Delsarte–Yudin and Cohn–Woo three-point bounds for 42 particles on the sphere S⁴ with the Gaussian core exp(−2r²)

N = 42 classical particles lie on the unit sphere in ℝ⁵, and r is the chord between two. The energy E sums exp(−2r²) over all 861 pairs, and E₀ is its minimum.

Bounds are rounded outwards (lower ones down, upper ones up). The percentages that pairs and triples leave or close come from the printed bounds, and shares of the slack are rounded so that they add up.

With t = x·y = 1 − r²/2, a pair has f(t) = exp(4t − 4). The zonal polynomials of S⁴ are P₁ = t, P₂ = (5t² − 1)/4, P₃ = (7t³ − 3t)/4, P₄ = (21t⁴ − 14t² + 1)/8, P₅ = (33t⁵ − 30t³ + 5t)/8, P₆ = (429t⁶ − 495t⁴ + 135t² − 5)/64, … By the addition theorem, each structure factor S_k = 1 + (1/21) Σ_pairs P_k(t) is a sum of squares. For h = Σ c_k P_k,
E = 882 c₀ − 21 h(1) + Σ_pairs (f − h) + 21 Σ_(k≥1) c_k S_k,
so E₀ ≥ 882 c₀ − 21 h(1) if h ≤ f and c₁, c₂, … ≥ 0.

Where should h touch f? The uniform moments are ⟨t^j⟩ = 0, 1/5, 0, 3/35, 0, 1/21, … If S₁ to S_m vanished, a particle's 41 partners would have Σ t^j = 42⟨t^j⟩ − 1 = −1, 37/5, −1, 13/5, −1, 1, … up to j = m. Rule m, the Gauss or Radau quadrature for these sums, puts w partners at each root t of a polynomial. As f's derivatives are nonnegative, its Hermite interpolant there is an h ≤ f. Each has c_k ≥ 0, and proves E₀ ≥ 21 Σ w f. The last column is the rule's own 1 + Σ w P_(m+1)(t), which no real configuration can make negative. All entries are calculated from the unrounded t and w.
m | polynomial | t (w) | f(t) | lower bound | S_(m+1)
1 | 41t + 1 | −0.024 (41) | 0.01661 | 14.3 | −9.2
2 | (t + 1)(25t − 4) | −1 (6.52), 4/25 (34.48) | 0.0003355, 0.03474 | 25.1 | −9.4
3 | 45t² + 5t − 8 | −0.481 (19), 0.370 (22) | 0.002676, 0.08037 | 38.20 | −3.1
4 | (t + 1)(28t² − 3t − 4) | −1 (1.71), −0.328 (21.47), 0.435 (17.82) | 0.0003355, 0.004929, 0.1045 | 41.33 | −2.1
5 | 77t³ + 35t² − 23t − 5 | −0.740 (6.1), −0.186 (19.68), 0.471 (15.22) | 0.0009503, 0.008696, 0.1207 | 42.294 | 1.1
At m = 6, the rule has a root outside (−1, 1). Rule 5 has S₇ = 3.8, S₈ = 0.70, S₉ = −1.0, S₁₀ = 1.3, S₁₁ = 1.3. Imposing S_k ≥ 0 up to k = 20 gives 42.356.

For an explicit h of degree 5, round the nodes to −0.7, −0.7, −0.2, −0.2, 0.5, 0.5 (doubled where h is tangent). Calculated unrounded and shown to 6 decimals, f's divided differences are
order 0: 0.001114, 0.001114, 0.00823, 0.00823, 0.135335, 0.135335
order 1: 0.004455, 0.014232, 0.032919, 0.181579, 0.541341
order 2: 0.019554, 0.037374, 0.212372, 0.513945
order 3: 0.035641, 0.145832, 0.430819
order 4: 0.091826, 0.23749
order 5: 0.121387
h = 0.001114 + 0.004455(t + 0.7) + 0.019554(t + 0.7)² + 0.035641(t + 0.7)²(t + 0.2) + 0.091826(t + 0.7)²(t + 0.2)² + 0.121387(t + 0.7)²(t + 0.2)²(t − 0.5)
= 0.017917 + 0.069498t + 0.141103t² + 0.22399t³ + 0.249628t⁴ + 0.121387t⁵
= 0.067534 + 0.194396 P₁ + 0.246017 P₂ + 0.191053 P₃ + 0.095097 P₄ + 0.029427 P₅.
Here f − h = (t + 0.7)²(t + 0.2)²(t − 0.5)² f⁽⁶⁾(ξ)/720 ≥ 0, h(1) = 0.82352 and E₀ ≥ 42.27.

Could real particles follow rule 5? Call its shells A, B, C. The polynomials ℓ_a = Σ ℓ_ak P_k that are 1 on shell a and 0 on the others are 0.1674 − 0.4254 P₁ + 1.1936 P₂, 0.4085 − 0.7372 P₁ − 2.1981 P₂, 0.4241 + 1.1626 P₁ + 1.0045 P₂. Sums of their products would be uniform averages, so a pair in shell c, at t, would carry 42 Σ ℓ_ak ℓ_bk P_k(t)/n_k − ℓ_a(1)δ_bc − ℓ_b(1)δ_ac triangles with the other sides a and b, where n_k = 1, 5, 14 counts harmonics. The table uses the unrounded t and ℓ, and takes each triangle on one of its sides.
ab on c | Gram determinant | count
AA on A | −1.451 | 0.036
AB on A | −0.333 | 0.035
AC on A | 0.199 | 5.025
BB on A | 0.332 | 9.921
BC on A | 0.326 | 9.727
CC on A | −0.32 | 0.469
BB on B | 0.883 | 8.216
BC on B | 0.741 | 7.394
CC on B | 0.438 | 4.814
CC on C | 0.543 | 7.808
The count is positive, although a negative determinant forbids the triangle, for AA on A, AB on A and CC on A.

For three distinct particles x, y, z let u = x·y, v = x·z, p = y·z − uv and q = (1 − u²)(1 − v²). The zonal polynomials of the azimuths about x become Q₀ = 1, Q₁ = p, Q₂ = (4p² − q)/3, Q₃ = 2p³ − pq, Q₄ = (16p⁴ − 12p²q + q²)/5, Q₅ = (16p⁵ − 16p³q + 3pq²)/3, … Averaged over triples, M_k[i, j] = 40⟨u^i v^j Q_k⟩ + ⟨u^(i+j) (1 − u²)^k⟩ is positive semidefinite, by the same addition theorem, and the Gram determinant requires q ≥ p². A semidefinite program adds this up to total degree D, and interval arithmetic verifies its bound.
D | moments | nearest shells t (w) with w > 0.06, uncertified | lower bound | seconds
10 | 66 | −0.78 (4.5), −0.38 (8.2), −0.1 (13.6), 0.48 (14.7) | no gain | 0.6
12 | 101 | −0.78 (4.5), −0.38 (8), −0.11 (13.7), 0.2 (0.2), 0.48 (14.6) | 42.359 | 1.0
14 | 146 | …, −0.51 (2), −0.3 (9), −0.09 (11), 0.42 (2.9), 0.49 (11.9) | 42.373 | 2.6
16 | 203 | …, −0.34 (9.8), −0.12 (9), 0.02 (2.9), 0.46 (11.5), 0.52 (3) | 42.392 | 8.9
At D = 14 and 16 the partners aren't all resolved into sharp shells. Each t is a group's mean, and the rms spread about the means is 0.03 and 0.04.

The best of 1000 numerical descents has, numerically, 11 kinds of site, with t from −0.914 to 0.580. Its verified energy gives 42.392 ≤ E₀ ≤ 42.527. Random positions average 60.57, so the correlation energy (the amount that the upper bound saves) is 18.04. Pairs alone leave 0.95% of the correlation energy. Triples close 0% of that at D = 10, 1.8% at D = 12, 9.9% at D = 14 and 21.1% at D = 16, leaving 0.75%.

At D = 16 the gain over pairs (uncertified) falls to 90% without M₀, 20% without M₁, 29% without M₂, 31% without M₃, 69% without M₄ and 55% without M₅. It stays above 95% without q ≥ p². These tests don't cover the other constraints. S₁ to S₉ are 0, 0.00012, 0, 0.0012, 0, 1.5, 3.0, 0.59, 0.10 in the relaxed optimum (where 0 means under 10⁻⁴) and 6.3×10⁻⁷, 0.00014, 0.0012, 0.011, 0.023, 1.8, 2.6, 0.47, 0.41 in the trial. On the trial, the certificate's slack comes from penalized triangles (19%), M₃ (19%), M₂ (16%), M₄ (14%), M₅ (14%), M₀ (7%) and smaller terms (11%).